A correlation in the spin-1 Ising antiferromagnet in a field on the dual bow-tie lattice

The infinite dual bow-tie lattice has sites A, B and C in each cell (x,y). The bonds are A–B, A–B(1,0), A–C(0,−1), B–C, B–C(−1,0) and their translates, where a bare letter means cell 0. Each site has a spin σ = +1, 0 or −1. The Boltzmann weight has a factor (3/5)^(σᵢσⱼ) for each bond and (5/3)^σᵢ for each site. Bound ⟨σᵢσⱼ⟩ on sites A and B, averaged over the lattice's symmetries, in any periodic Gibbs state.

Bounds are rounded outwards (lower ones down, upper ones up), and the gaps between them come from the printed numbers.

Averaging over lattice symmetries keeps a state Gibbs. In a Gibbs state any finite set of free sites has Boltzmann probabilities given its boundary (the Dobrushin–Lanford–Ruelle equations), but the boundary's distribution is unknown. So any quantity's average lies between its least and greatest conditional mean, and terms that average to zero by symmetry may be added to it first. The tables give these conditional means, with one boundary state for each distinct row of means, and in each ⟨X⟩ is the wanted average.

Let site 0 = A be free, with the boundary 1 = B, 2 = B(1,0), 3 = C(0,−1). Take X = (σ₀σ₁ + σ₀σ₂)/2, Y = σ₀ and V = σ₃. By symmetry ⟨Y⟩ = ⟨V⟩.
boundary | odds +:0:− | X | Y | V | X + (1/12)(Y − V) | X − (1/13)(Y − V)
+++ | 81:225:625 | −0.584318 | −0.584318 | 1 | −0.71634 | −0.462
++0 | 9:15:25 | −16/49 | −16/49 | 0 | −0.354 | −0.301
++− | 1:1:1 | 0 | 0 | −1 | 0.083 | −0.077
+0+ | 9:15:25 | −8/49 | −16/49 | 1 | −0.274 | −0.061
+00 | 1:1:1 | 0 | 0 | 0 | 0 | 0
+0− | 25:15:9 | 8/49 | 16/49 | −1 | 0.274 | 0.061
+−+ | 1:1:1 | 0 | 0 | 1 | −0.083 | 1/13
+−0 | 25:15:9 | 0 | 16/49 | 0 | 0.027 | −0.025
+−− | 625:225:81 | 0 | 544/931 | −1 | 0.132 | −0.122
0−+ | 25:15:9 | −8/49 | 16/49 | 1 | −0.219 | −0.111
0−0 | 625:225:81 | −0.292 | 544/931 | 0 | −0.243 | −0.337
0−− | 15625:3375:729 | −0.3775 | 0.7550 | −1 | −0.231 | −0.513
−−+ | 625:225:81 | −0.584 | 544/931 | 1 | −0.619 | −0.552
−−0 | 15625:3375:729 | −0.755 | 0.755 | 0 | −0.692 | −0.813
−−− | 390625:50625:6561 | −0.858 | 0.858 | −1 | −0.703 | −1.001
X + (1/12)(Y − V) is least at +++, so ⟨X⟩ ≥ −0.7164. X − (1/13)(Y − V) is greatest at +−+, so ⟨X⟩ ≤ 1/13.

Let site 0 = B be free, with the boundary 1 = A, 2 = A(−1,0), 3 = C, 4 = C(−1,0). Take X = (σ₀σ₁ + σ₀σ₂ + σ₀σ₃ + σ₀σ₄)/4.
boundary | odds +:0:− | X
++++ | 729:3375:15625 | −0.755
+++0 | 81:225:625 | −0.438
+++− | 9:15:25 | −8/49
++0− | 1:1:1 | 0
+0−− | 625:225:81 | −0.146
+−−− | 15625:3375:729 | −0.378
0−−− | 390625:50625:6561 | −0.643
−−−− | 9765625:759375:59049 | −0.9171
X is least at −−−−, so ⟨X⟩ ≥ −0.9171. X is greatest at ++0−, so ⟨X⟩ ≤ 0.

Using every such identity gives a linear program for the boundary states' probabilities. Each row below adds one set of free sites, which replaces any that it contains. Gaps are relative to |⟨σᵢσⱼ⟩|, which is 0.262 at the Monte Carlo estimate.
region added | unknowns | ⟨σᵢσⱼ⟩ ≥ | ⟨σᵢσⱼ⟩ ≤ | gap | time
each single site | 45 | −0.577 | 0.000 | 220% | 0.02 s
C(0,−1), A | 54 | −0.531 | −0.004 | 201% | 0.01 s
A, B | 270 | −0.430 | −0.122 | 118% | 0.1 s
A, B, C | 162 | −0.414 | −0.132 | 108% | 0.04 s
A, A(1,0), B(1,0) | 540 | −0.382 | −0.168 | 82% | 0.6 s
A, B, C, B(1,0) | 621 | −0.378 | −0.185 | 74% | 0.8 s
A, C, A(1,0), B(1,0), C(1,0) | 459 | −0.372 | −0.195 | 68% | 0.9 s

In row 4, the range is [−0.606, 0.245] from one region and its own symmetries alone, [−0.481, −0.054] with identities between single sites and [−0.415, −0.128] with those between pairs. The largest shifts, in total variation, that each neighbour alone can cause in a site's distribution sum to as much as 4×944/2793 ≈ 1.35, so Dobrushin's criterion does not apply. With the weight (3/5)^(σᵢσⱼ) changed to w^(σᵢσⱼ), row 4 gives [−0.976, −0.261] at w = 1/4, [−0.857, −0.237] at w = 2/5, [−0.132, −0.054] at w = 3/4 and [−0.035, −0.007] at w = 5/6.